C–H stretches of 3-chloropropyne with 3 quanta

In 3-chloropropyne (SMILES C#CCCl), take 2 C–H bonds that share their C atom, namely those of the CH₂ group, and no other motion. With Δrᵢ a bond's extension and Morse parameters a = 1.97 Å⁻¹, let xᵢ = aᵢΔrᵢ ∈ ℝ, pᵢ = −i∂/∂xᵢ and yᵢ = 1 − exp(−xᵢ). Masses, angles and B3LYP/def2-SVP force constants, rounded, give in cm⁻¹

H = 70.4(p₁² + p₂²) − 3.45p₁p₂ + 34500(y₁² + y₂²) + 480y₁y₂.

With eigenvalues E₀ ≤ E₁ ≤ … counted by multiplicity, enclose the cluster E₆ to E₉, in which the bonds share 3 quanta. All claims are about this model, not about experiment.

Bounds, including derived ones and the highest Ritz value, are rounded outwards (lower ones down, upper ones up), and the fraction paid for each cross term is rounded up. Percentages come from the printed numbers.

Uncoupled, the Morse levels are 3116.922(v + ½) − 70.4(v + ½)². In products of those states the cluster's diagonal energies are 11589.4 for |30⟩, |03⟩; 11873.0 for |21⟩, |12⟩. Moving one quantum gives elements such as ⟨30|H|21⟩ = −40.9 and ⟨21|H|12⟩ = −47.4; for harmonic bonds 1 and 2 with a single quantum it would be −1.725·22.14 + 240/22.14 = −27.4, where 22.14 is √(34500/70.4). The eigenvalues of this block are the usual local-mode estimate, and are not bounds.

To count levels, pay for each cross term out of its two squares (2|ab| ≤ a² + b²). That leaves 0.975 of the pᵢ² terms and 0.993 of the yᵢ² terms, so H is at least a sum of Morse oscillators with levels 3066.923(v + ½) − 68.64(v + ½)². It gives E₆ ≥ 11409.6, which is 171 too low. But it has just 10 states with at most 3 quanta, and the lowest of the others, |04⟩, proves E₁₀ ≥ 13927.4.

That is 2002 above the highest Ritz value in those 10 products, 11925.54, so Temple's inequality, with that Ritz vector's variance, gives E₉ ≥ 11919.70. For the other levels it would divide by spacings inside the cluster. Lehmann's method needs only the outer gap: if (H − λ)(H − 13927.4) is negative on a j-dimensional space, then E_(10−j) > λ. The table gives the distance between Lehmann's and Ritz's bounds before rounding (but with their floating-point margins), for three levels and for the widest in the cluster, which is also given relative to the cluster's spread of 343.

quanta in the basis | functions | E₀ | E₆ | E₉ | widest | widest/spread | time
≤ 3 | 10 | 0.0016 | 3.6 | 5.8 | 6.1 | 1.8% | 20 ms
≤ 5 | 21 | 1.8×10⁻⁵ | 0.65 | 0.48 | 1.2 | 0.35% | 30 ms
≤ 7 | 36 | 5.7×10⁻⁷ | 0.018 | 0.011 | 0.023 | 0.0067% | 30 ms
≤ 9 | 55 | 1.5×10⁻⁷ | 0.00069 | 0.00048 | 0.00071 | 0.00021% | 50 ms

The best enclosures are 3081.59065 ≤ E₀ ≤ 3081.59066 and the following. The last column is the Ritz state's weight on products with all quanta in one bond, uncertified.

level | enclosure | block's eigenvalue | which is | weight
E₆ | [11580.3963, 11580.3971] | 11581.78 | too high | 0.97
E₇ | [11583.5265, 11583.5273] | 11584.95 | too high | 0.99
E₈ | [11831.5681, 11831.5689] | 11833.13 | too high | 0.03
E₉ | [11923.4522, 11923.4528] | 11924.86 | too high | 0.01

The same calculation encloses the lower clusters. The lowest 2 levels of a cluster span [51.021, 51.022] with 1 quantum, [17.555, 17.556] with 2 and [3.1294, 3.1310] with 3. So for these C–H bonds the span provably shrinks from 1 to 3 quanta.

Gaps and ratios use the printed bounds unless stated. Intermediate decimals and uncertified values are each rounded from full precision.